A three-state model of the electric field gradient at Be in BeF, bounded by hand

BeF has a bond of 1.37 Å, with z pointing from Be to F. Take the Coulomb Hamiltonian Ĥ of 9 electrons (4 more are frozen) in 8 orbitals: 3σ² 4σ² 1π⁴ 5σ¹ of Hartree–Fock (ROHF) in cc-pVTZ, and the 3 virtual combinations closest to the ANO-RCC-MB space. A is the electric field gradient at Be, Σq(3z² − r²)/r⁵ over all other charges q, about that nucleus (in a.u.).

Keep only the ROHF determinant Φ and the normalized parts 1π² → 2π² of ĤΦ and 5σ → 6σ of AΦ. In that order, rounding defines a finite model. With rows separated by semicolons, the energy above Φ's, in 0.01 Eh, is
H = [0, 10, 0; 10, 159, 0; 0, 0, 48],
and A = −0.1948 + 0.01B, with
B = [0, 0, 13; 0, 41, 0; 13, 0, −9].
Enclose ⟨B⟩ in the lowest eigenvector ψ of H, whose eigenvalue is E₀. Bounds are rounded outwards.

The bounds on s² and 2sΔ, and the second proof's energy U, are rounded up before they are used. Widths and the percentage come from the printed numbers.

Without its first row and column, H has Gershgorin discs that start at 159 and 48. By interlacing, its second eigenvalue is at least β = 48. The discs of B give −22 ≤ B ≤ 41. A trial vector with mean energy U and variance σ² is within an angle of ψ whose sine s obeys s² ≤ σ²/(σ² + (β − U)²). If B has mean b and variance Δ² in it, splitting ψ along and across it gives b − 2sΔ − s²(b + 22) ≤ ⟨B⟩ ≤ b + 2sΔ + s²(41 − b).

Φ itself has U = b = 0, σ² = 10² = 100 and Δ² = 13² = 169. So s² ≤ 100/(100 + 48²) ≈ 0.0416, 2sΔ ≤ 5.31, and ⟨B⟩ lies in [−7, 8].

First-order perturbation theory gives (1, −10/159, 0/48), and 20 times that rounds to v = (20, −1, 0). Then v·v = 401, Hv = (−10, 41, 0) and Bv = (0, −41, 260), so U = −241/401 ≈ −0.60100, σ² = 1781/401 − U² ≈ 4.0802, b = 41/401 ≈ 0.102 and Δ² = 69281/401 − b² ≈ 172.8. So s² ≤ 4.0802/(4.0802 + 48.601²) ≈ 0.00173, 2sΔ ≤ 1.10, and ⟨B⟩ lies in [−1.1, 1.3].

Correcting each entry but the first by its residual over H_ii − U gives (20, −1 − 40.4/159.6, 0/48.6), and 5 times that rounds to v = (100, −6, 0). Then v·v = 10036, Hv = (−60, 46, 0) and Bv = (0, −246, 1300), so U = −6276/10036 ≈ −0.625349, σ² = 5716/10036 − U² ≈ 0.17849, b = 1476/10036 ≈ 0.147 and Δ² = 1750516/10036 − b² ≈ 174.4. So s² ≤ 0.17849/(0.17849 + 48.625²) ≈ 7.55×10⁻⁵, 2sΔ ≤ 0.230, and ⟨B⟩ lies in [−0.09, 0.39].

Correcting each entry but the first by its residual over H_ii − U gives (100, −6 − 42.2/159.6, 0/48.6), and 5 times that rounds to v = (500, −31, 0). Then v·v = 250961, Hv = (−310, 71, 0) and Bv = (0, −1271, 6500), so U = −157201/250961 ≈ −0.6263961, σ² = 101141/250961 − U² ≈ 0.010643, b = 39401/250961 ≈ 0.157 and Δ² = 43865441/250961 − b² ≈ 174.8. So s² ≤ 0.010643/(0.010643 + 48.626²) ≈ 4.51×10⁻⁶, 2sΔ ≤ 0.0562, and ⟨B⟩ lies in [0.10, 0.22].

A second proof needs no gap. If H + λB − L is positive, its mean in ψ gives λ⟨B⟩ ≥ L − E₀ ≥ L − U, with U = −0.62639 from the last v. Each L is just under the lowest eigenvalue of H + λB, found numerically, at the best of 12 round λ of each sign. For λ = 0.005 and L = −0.62576 that matrix is [0.62576, 10, 0.065; 10, 159.83076, 0; 0.065, 0, 48.58076]. Eliminating from the last row up, exactly but shown rounded, leaves [0.625673, 10; 10, 159.83076], and finally 0.625673 − 10²/159.83076 ≈ 1×10⁻⁵. All pivots are positive, so ⟨B⟩ ≥ (−0.62576 + 0.62639)/0.005 = 0.126.

For λ = −0.005 and L = −0.62736 that matrix is [0.62736, 10, −0.065; 10, 159.42236, 0; −0.065, 0, 48.67236]. Eliminating from the last row up, exactly but shown rounded, leaves [0.627273, 10; 10, 159.42236], and finally 0.627273 − 10²/159.42236 ≈ 9×10⁻⁶. All pivots are positive, so ⟨B⟩ ≤ (−0.62736 + 0.62639)/(−0.005) = 0.194.

The second proof's interval is 1.8 times narrower than the first proof's best. Together they put ⟨B⟩ in [0.126, 0.194], and this model's ⟨A⟩ in [−0.19354, −0.19286] a.u. Diagonalization (uncertified) gives E₀ = −0.62646, a second eigenvalue of 48.0 against β = 48, and ⟨B⟩ = 0.160, of whose size the width is 42%. With all ²A₁ states of these orbitals, ⟨A⟩ would be −0.177; the bounds cover neither the truncation nor the rounding.